Which parts of the repulsion open the window

Example 1: diphosphene with its P1–P2–H4 angle at 120°, in 6-31G

Diphosphene (H₂P₂, SMILES P=P, with its heavy atoms numbered from the left), with its P1–P2–H4 angle set to 120°. Its nuclei are fixed at these points, in Å:
P1 −0.256 0.994 0
P2 0.258 −0.955 0
H3 −1.638 0.751 0
H4 1.612 −1.324 0
We keep 12 electrons in 20 localized RHF/6-31G orbitals, and freeze 20 core electrons. Filled in Hartree–Fock: 1 = sp(P1), 2 = σ(P1–P2), 3 = πz(P1–P2), 4 = σ(P1–H3), 5 = sp(P2), 6 = σ(P2–H4). Empty: 7 = σ*(P1–P2), 8 = πz*(P1–P2), 9 = σ*(P1–H3), 10 = σ*(P2–H4). Outer (empty, and beyond the valence shells): 11–14 = s, px, py, pz on P1; 15–18 = s, px, py, pz on P2; 19 = s on H3; 20 = s on H4.

H is the Hamiltonian in these orbitals, defined by its integrals rounded to doubles, and E₀ is its lowest singlet energy, in this finite basis and not the continuum. Energies are in millihartree, measured from the Hartree–Fock energy, rounded to −682.46928 hartree. Hartree–Fock means the solution that our iterations reach, which need not be the lowest. Bounds are proved, rounding errors included, and other numbers are only computed. The bounds are rounded outwards, and the windows between them come from the printed numbers. A solve can stop short of its optimum, usually by under 0.1 millihartree, so two solves of the same program can differ slightly.

A lower bound L comes from a semidefinite program that writes H − L as a sum of squares, plus terms that vanish at this electron number and spin. The P, Q and G conditions supply the squares O†O in which O is a sum of terms a_p a_q (P), of terms a†_p a†_q (Q), or of terms a†_p a_q and a constant (G). The T2′ condition supplies (C + u)†(C + u) + (C + v)(C + v)†, whose three-body parts cancel. Here C is a sum of cubic terms a†_p a_q a_r, and u and v are sums of single annihilators. The T1 condition supplies C†C + CC† with C a sum of terms a_p a_q a_r. For a singlet, T1 and T2′ each split by the spin of C, into a doublet and a quartet part. The quartet part of T2′ has no u or v, so it is plain T2. The dual program minimizes the energy over one- and two-electron density matrices that give the vanishing terms a zero mean and no allowed square a negative one. No real state need have these relaxed density matrices. A square's mean is a quadratic form in its coefficients, so each condition says that this form's matrix has no negative eigenvalue. To write it, we normal-order the terms with respect to Hartree–Fock, and count distinct products of spin-orbital operators as orthonormal.

In the tables of lower bounds, each row adds its own conditions to P, Q and G. T2′ there means its doublet part. Some rows restrict the index triples pqr of C, but not u and v. Occupied means filled in Hartree–Fock, and outer orbitals are the empty ones beyond the valence shells. Before the bound comes the lowest eigenvalue of the added matrix at the relaxed density matrices of P, Q and G (in the last row, of T1 and the T2 quartet at those of T2′), in thousandths. A negative eigenvalue is a violation, and any above −0.05 is shown as 0. Upper bounds come from selected-CI trial states of up to about a million determinants. For each state we try two or more choices of orbitals and starting point, suggested by a rough solve with the whole T2′ doublet, and keep the most promising. The number in brackets after each upper bound is the state's second-order perturbation correction, which estimates how far the bound is from the truth, unless the search has missed a lower state. Where a second-order correction has too many terms to sum, we estimate it from a random sample of them.

Write H as its Hartree–Fock energy plus F + V, where F is the Fock operator and V the repulsion, both normal-ordered with respect to Hartree–Fock. Without V the lower bound would be exact: the orbital energies have a gap of 336, and for any chemical potential μ in that gap, F − μ(N̂ − N) is a sum of squares, where N̂ counts the electrons and N is their number. To see what makes it inexact we now alter H, and let E₀ be the lowest singlet energy of each altered Hamiltonian.

First we replace V by λV, to see how fast each window opens. Second order (MP2) gives E₀ ≈ −123.2 λ². From the second table on, the exponent is the power of λ that the window follows since the table before, wherever both windows exceed 0.02.

At λ = 0.2, second order gives −4.9, and E₀ ≤ −5.074 (0.00).
conditions | T2′ triples | lowest eigenvalue | E₀ ≥ | window
P, Q and G alone | 0 | – | −6.364 | 1.290
T2′ with p empty and q and r occupied, or the reverse | 1680 | −0.5 | −5.230 | 0.156
T2′ in full | 8000 | −0.8 | −5.078 | 0.004
T2′, T1 and the T2 quartet | – | 0 | −5.078 | 0.004

At λ = 0.6, second order gives −44.4, and E₀ ≤ −49.152 (−0.01).
conditions | T2′ triples | lowest eigenvalue | E₀ ≥ | window | exponent
P, Q and G alone | 0 | – | −62.819 | 13.667 | 2.1
T2′ with p empty and q and r occupied, or the reverse | 1680 | −5.4 | −53.982 | 4.830 | 3.1
T2′ in full | 8000 | −8.9 | −49.291 | 0.139 | –
T2′, T1 and the T2 quartet | – | 0 | −49.291 | 0.139 | –

At λ = 0.8, second order gives −78.8, and E₀ ≤ −91.608 (−0.05).
conditions | T2′ triples | lowest eigenvalue | E₀ ≥ | window | exponent
P, Q and G alone | 0 | – | −118.847 | 27.239 | 2.4
T2′ with p empty and q and r occupied, or the reverse | 1680 | −10.9 | −104.621 | 13.013 | 3.4
T2′ in full | 8000 | −18.4 | −92.153 | 0.545 | 4.7
T2′, T1 and the T2 quartet | – | 0 | −92.152 | 0.544 | 4.7

At λ = 1, second order gives −123.2, and E₀ ≤ −151.467 (−0.19).
conditions | T2′ triples | lowest eigenvalue | E₀ ≥ | window | exponent
P, Q and G alone | 0 | – | −200.641 | 49.174 | 2.6
T2′ with p empty and q and r occupied, or the reverse | 1680 | −19.6 | −182.079 | 30.612 | 3.8
T2′ in full | 8000 | −35.3 | −153.237 | 1.770 | 5.3
T2′, T1 and the T2 quartet | – | −0.1 | −153.237 | 1.770 | 5.3

At λ = 1.3, second order gives −208.2, and E₀ ≤ −285.958 (−1.0).
conditions | T2′ triples | lowest eigenvalue | E₀ ≥ | window | exponent
P, Q and G alone | 0 | – | −401.439 | 115.481 | 3.3
T2′ with p empty and q and r occupied, or the reverse | 1680 | −35.7 | −387.493 | 101.535 | 4.6
T2′ in full | 8000 | −95.8 | −297.504 | 11.546 | 7.1
T2′, T1 and the T2 quartet | – | −3.6 | −296.146 | 10.188 | 6.7

Now we go back to the true F and V, but keep only some classes of V's terms. The class (pq|rs) holds the terms that move one electron from q to p and another from s to r, and their adjoints, where f is a filled orbital and e an empty one.
- (fe|fe): double excitations.
- (fe|ef): exchange between a hole and a particle.
- (ff|ee): attraction between a hole and a particle.
- (ff|ff): scattering of two holes.
- (ee|ee): scattering of two particles.
- (ff|fe): a hole making a particle–hole pair.
- (ee|fe): a particle making a particle–hole pair.
We start from the double excitations alone. Each round tries adding each other class, and keeps the addition that leaves the narrowest T2′ window. We never keep the attraction without both kinds of scattering, which balance it. Before each result we give the first-order change in energy, from the previous trial state. The count of electrons is for the new trial state.

Round 1.
added | first-order change | electrons in empty orbitals | E₀ ≤ | with P, Q and G, ≥ | window | lowest T2′ eigenvalue | with T2′, ≥ | window
nothing, so (fe|fe) alone | – | 0.162 | −121.15 (−0.03) | −154.09 | 32.94 | −17.2 | −121.21 | 0.06
(fe|ef) | 45.4 | 0.088 | −90.71 (−0.01) | −112.85 | 22.14 | −10.6 | −90.84 | 0.13
(ff|ee), (ff|ff) and (ee|ee) | −60.9 | 0.883 | −264.32 (−0.37) | −370.32 | 106.00 | −166.3 | −268.60 | 4.28
(ff|ff) | 34.5 | 0.096 | −95.72 (−0.01) | −104.36 | 8.64 | −3.5 | −96.43 | 0.71
(ee|ee) | 34.4 | 0.097 | −95.65 (−0.01) | −105.26 | 9.61 | −4.0 | −96.34 | 0.69
(ff|fe) | 0.0 | 0.185 | −127.19 (−0.13) | −175.02 | 47.83 | −29.9 | −128.03 | 0.84
(ee|fe) | 0.0 | 0.194 | −129.08 (−0.15) | −176.97 | 47.89 | −28.3 | −129.98 | 0.90
We add (fe|ef).

Round 2.
added | first-order change | electrons in empty orbitals | E₀ ≤ | with P, Q and G, ≥ | window | lowest T2′ eigenvalue | with T2′, ≥ | window
(ff|ee), (ff|ff) and (ee|ee) | −32.5 | 0.264 | −146.46 (−0.06) | −191.97 | 45.51 | −31.5 | −147.75 | 1.29
(ff|ff) | 19.6 | 0.058 | −75.32 (0.00) | −81.76 | 6.44 | −2.6 | −75.64 | 0.32
(ee|ee) | 19.2 | 0.059 | −75.41 (0.00) | −82.57 | 7.16 | −3.0 | −75.73 | 0.32
(ff|fe) | 0.0 | 0.095 | −93.25 (−0.04) | −121.36 | 28.11 | −13.1 | −93.65 | 0.40
(ee|fe) | 0.0 | 0.097 | −93.78 (−0.04) | −121.63 | 27.85 | −12.9 | −94.14 | 0.36
We add (ff|ff).

Round 3.
added | first-order change | electrons in empty orbitals | E₀ ≤ | with P, Q and G, ≥ | window | lowest T2′ eigenvalue | with T2′, ≥ | window
(ff|ee) and (ee|ee) | −34.6 | 0.264 | −146.46 (−0.06) | −191.97 | 45.51 | −31.5 | −147.75 | 1.29
(ee|ee) | 12.4 | 0.043 | −64.85 (0.00) | −67.49 | 2.64 | −1.2 | −65.16 | 0.31
(ff|fe) | 0.0 | 0.062 | −76.81 (−0.01) | −84.42 | 7.61 | −2.8 | −77.25 | 0.44
(ee|fe) | 0.0 | 0.062 | −77.17 (−0.01) | −84.81 | 7.64 | −2.8 | −77.65 | 0.48
We add (ee|ee).

Round 4.
added | first-order change | electrons in empty orbitals | E₀ ≤ | with P, Q and G, ≥ | window | lowest T2′ eigenvalue | with T2′, ≥ | window
(ff|ee) | −34.3 | 0.264 | −146.46 (−0.06) | −191.97 | 45.51 | −31.5 | −147.75 | 1.29
(ff|fe) | 0.0 | 0.045 | −65.89 (−0.01) | −69.20 | 3.31 | −1.3 | −66.30 | 0.41
(ee|fe) | 0.0 | 0.045 | −66.07 (−0.01) | −69.25 | 3.18 | −1.3 | −66.49 | 0.42
We add (ff|fe).

Last, we sort V's terms by how local they are. Put each empty orbital with the filled orbital that it has the largest exchange integral with. That gives the domains {1, 11, 13}, {2, 7}, {3, 8, 14, 18}, {4, 9, 12, 19}, {5, 15–17} and {6, 10, 20}, each with one pair of electrons. We keep all of F. The only terms that the last row lacks are those that transfer two electrons between domains.
terms kept | first-order change | electrons in empty orbitals | E₀ ≤ | with P, Q and G, ≥ | window | lowest T2′ eigenvalue | with T2′, ≥ | window
all four indices in one domain | – | 0.226 | −76.80 (0.00) | −77.25 | 0.45 | −5.7 | −76.82 | 0.02
also those that leave each electron in its own domain | −0.4 | 0.222 | −107.13 (0.00) | −112.81 | 5.68 | −24.4 | −107.36 | 0.23
also those that swap electrons between two domains | 4.9 | 0.260 | −111.43 (−0.01) | −126.50 | 15.07 | −21.7 | −111.86 | 0.43
also those that transfer one electron in all | 1.4 | 0.273 | −134.33 (−0.08) | −169.65 | 35.32 | −33.4 | −135.49 | 1.16

Example 2: diphosphene with its H3–P1–P2–H4 dihedral at 160°, in 3-21G

The definitions and methods carry over from above, with every symbol now referring to this example.

Diphosphene (H₂P₂, SMILES P=P, with its heavy atoms numbered from the left), turned about its P1–P2 bond so that the dihedral H3–P1–P2–H4 is 160° (from 180°). Its nuclei are fixed at these points, in Å:
P1 0.105 −1.002 −0.015
P2 −0.105 1.002 −0.015
H3 −1.252 −1.263 0.228
H4 1.252 1.263 0.228
We keep 12 electrons in 20 localized RHF/3-21G orbitals, and freeze 20 core electrons. Filled in Hartree–Fock: 1 = sp(P1), 2 = σ(P1–P2), 3 = π(P1–P2), 4 = σ(P1–H3), 5 = sp(P2), 6 = σ(P2–H4). Empty: 7 = σ*(P1–P2), 8 = π*(P1–P2), 9 = σ*(P1–H3), 10 = σ*(P2–H4). Outer (empty, and beyond the valence shells): 11–14 = s, px, py, pz on P1; 15–18 = s, px, py, pz on P2; 19 = s on H3; 20 = s on H4.

Energies are in millihartree, measured from the Hartree–Fock energy, rounded to −679.09278 hartree.

Write H as its Hartree–Fock energy plus F + V, where F is the Fock operator and V the repulsion, both normal-ordered with respect to Hartree–Fock. Without V the lower bound would be exact: the orbital energies have a gap of 345, and for any chemical potential μ in that gap, F − μ(N̂ − N) is a sum of squares, where N̂ counts the electrons and N is their number.

First we replace V by λV, to see how fast each window opens. Second order (MP2) gives E₀ ≈ −128.3 λ².

At λ = 0.2, second order gives −5.1, and E₀ ≤ −5.278 (0.00).
conditions | T2′ triples | lowest eigenvalue | E₀ ≥ | window
P, Q and G alone | 0 | – | −6.535 | 1.257
T2 quartet | – | −0.3 | −5.829 | 0.551
T2′ with no outer index | 1000 | −0.4 | −6.146 | 0.868
T2′ in full | 8000 | −0.7 | −5.282 | 0.004
T2′, T1 and the T2 quartet | – | 0 | −5.282 | 0.004

At λ = 0.5, second order gives −32.1, and E₀ ≤ −34.685 (0.00).
conditions | T2′ triples | lowest eigenvalue | E₀ ≥ | window | exponent
P, Q and G alone | 0 | – | −43.503 | 8.818 | 2.1
T2 quartet | – | −2.3 | −38.948 | 4.263 | 2.2
T2′ with no outer index | 1000 | −3.3 | −40.788 | 6.103 | 2.1
T2′ in full | 8000 | −5.4 | −34.747 | 0.062 | –
T2′, T1 and the T2 quartet | – | 0 | −34.747 | 0.062 | –

At λ = 0.75, second order gives −72.2, and E₀ ≤ −82.299 (−0.04).
conditions | T2′ triples | lowest eigenvalue | E₀ ≥ | window | exponent
P, Q and G alone | 0 | – | −104.992 | 22.693 | 2.3
T2 quartet | – | −6.2 | −94.460 | 12.161 | 2.6
T2′ with no outer index | 1000 | −9.2 | −98.194 | 15.895 | 2.4
T2′ in full | 8000 | −14.6 | −82.696 | 0.397 | 4.6
T2′, T1 and the T2 quartet | – | 0 | −82.696 | 0.397 | 4.6

At λ = 1, second order gives −128.3, and E₀ ≤ −156.367 (−0.23).
conditions | T2′ triples | lowest eigenvalue | E₀ ≥ | window | exponent
P, Q and G alone | 0 | – | −204.449 | 48.082 | 2.6
T2 quartet | – | −11.9 | −185.331 | 28.964 | 3.0
T2′ with no outer index | 1000 | −21.7 | −190.506 | 34.139 | 2.7
T2′ in full | 8000 | −33.1 | −158.133 | 1.766 | 5.2
T2′, T1 and the T2 quartet | – | −0.1 | −158.133 | 1.766 | 5.2

At λ = 1.3, second order gives −216.8, and E₀ ≤ −294.062 (−1.3).
conditions | T2′ triples | lowest eigenvalue | E₀ ≥ | window | exponent
P, Q and G alone | 0 | – | −404.439 | 110.377 | 3.2
T2 quartet | – | −35.9 | −372.749 | 78.687 | 3.8
T2′ with no outer index | 1000 | −58.6 | −372.917 | 78.855 | 3.2
T2′ in full | 8000 | −87.6 | −304.535 | 10.473 | 6.8
T2′, T1 and the T2 quartet | – | −2.6 | −303.462 | 9.400 | 6.4

Now we go back to the true F and V, but keep only some classes of V's terms.
We start from the double excitations alone.

Round 1.
added | first-order change | electrons in empty orbitals | E₀ ≤ | with P, Q and G, ≥ | window | lowest T2′ eigenvalue | with T2′, ≥ | window
nothing, so (fe|fe) alone | – | 0.162 | −126.25 (−0.04) | −158.50 | 32.25 | −16.4 | −126.33 | 0.08
(fe|ef) | 46.8 | 0.088 | −94.86 (−0.02) | −116.84 | 21.98 | −10.2 | −94.99 | 0.13
(ff|ee), (ff|ff) and (ee|ee) | −61.9 | 0.883 | −270.28 (−0.36) | −370.74 | 100.46 | −164.1 | −274.34 | 4.06
(ff|ff) | 34.6 | 0.097 | −100.65 (−0.01) | −109.63 | 8.98 | −3.4 | −101.39 | 0.74
(ee|ee) | 35.8 | 0.097 | −99.68 (−0.01) | −109.14 | 9.46 | −3.7 | −100.40 | 0.72
(ff|fe) | 0.0 | 0.182 | −131.68 (−0.12) | −176.48 | 44.80 | −26.1 | −132.46 | 0.78
(ee|fe) | 0.0 | 0.194 | −135.02 (−0.18) | −182.00 | 46.98 | −25.9 | −135.99 | 0.97
We add (fe|ef).

Round 2.
added | first-order change | electrons in empty orbitals | E₀ ≤ | with P, Q and G, ≥ | window | lowest T2′ eigenvalue | with T2′, ≥ | window
(ff|ee), (ff|ff) and (ee|ee) | −33.2 | 0.264 | −151.22 (−0.08) | −195.74 | 44.52 | −29.3 | −152.49 | 1.27
(ff|ff) | 19.7 | 0.059 | −79.33 (−0.01) | −86.10 | 6.77 | −2.6 | −79.66 | 0.33
(ee|ee) | 20.1 | 0.059 | −78.85 (−0.01) | −85.97 | 7.12 | −2.8 | −79.19 | 0.34
(ff|fe) | 0.0 | 0.095 | −97.16 (−0.04) | −124.33 | 27.17 | −12.2 | −97.56 | 0.40
(ee|fe) | 0.0 | 0.097 | −98.25 (−0.05) | −125.98 | 27.73 | −12.4 | −98.63 | 0.38
We add (ff|ff).

Last, we sort V's terms by how local they are. Put each empty orbital with the filled orbital that it has the largest exchange integral with. That gives the domains {1, 11, 12}, {2, 7, 13, 17}, {3, 8, 14, 18}, {4, 9, 19}, {5, 15, 16} and {6, 10, 20}, each with one pair of electrons.
terms kept | first-order change | electrons in empty orbitals | E₀ ≤ | with P, Q and G, ≥ | window | lowest T2′ eigenvalue | with T2′, ≥ | window
all four indices in one domain | – | 0.228 | −77.98 (0.00) | −78.47 | 0.49 | −6.0 | −78.00 | 0.02
also those that leave each electron in its own domain | −0.6 | 0.224 | −110.62 (0.00) | −116.20 | 5.58 | −17.8 | −110.82 | 0.20
also those that swap electrons between two domains | 4.7 | 0.260 | −114.23 (−0.01) | −128.69 | 14.46 | −18.5 | −114.62 | 0.39
also those that transfer one electron in all | 1.0 | 0.270 | −137.71 (−0.09) | −171.54 | 33.83 | −29.4 | −138.81 | 1.10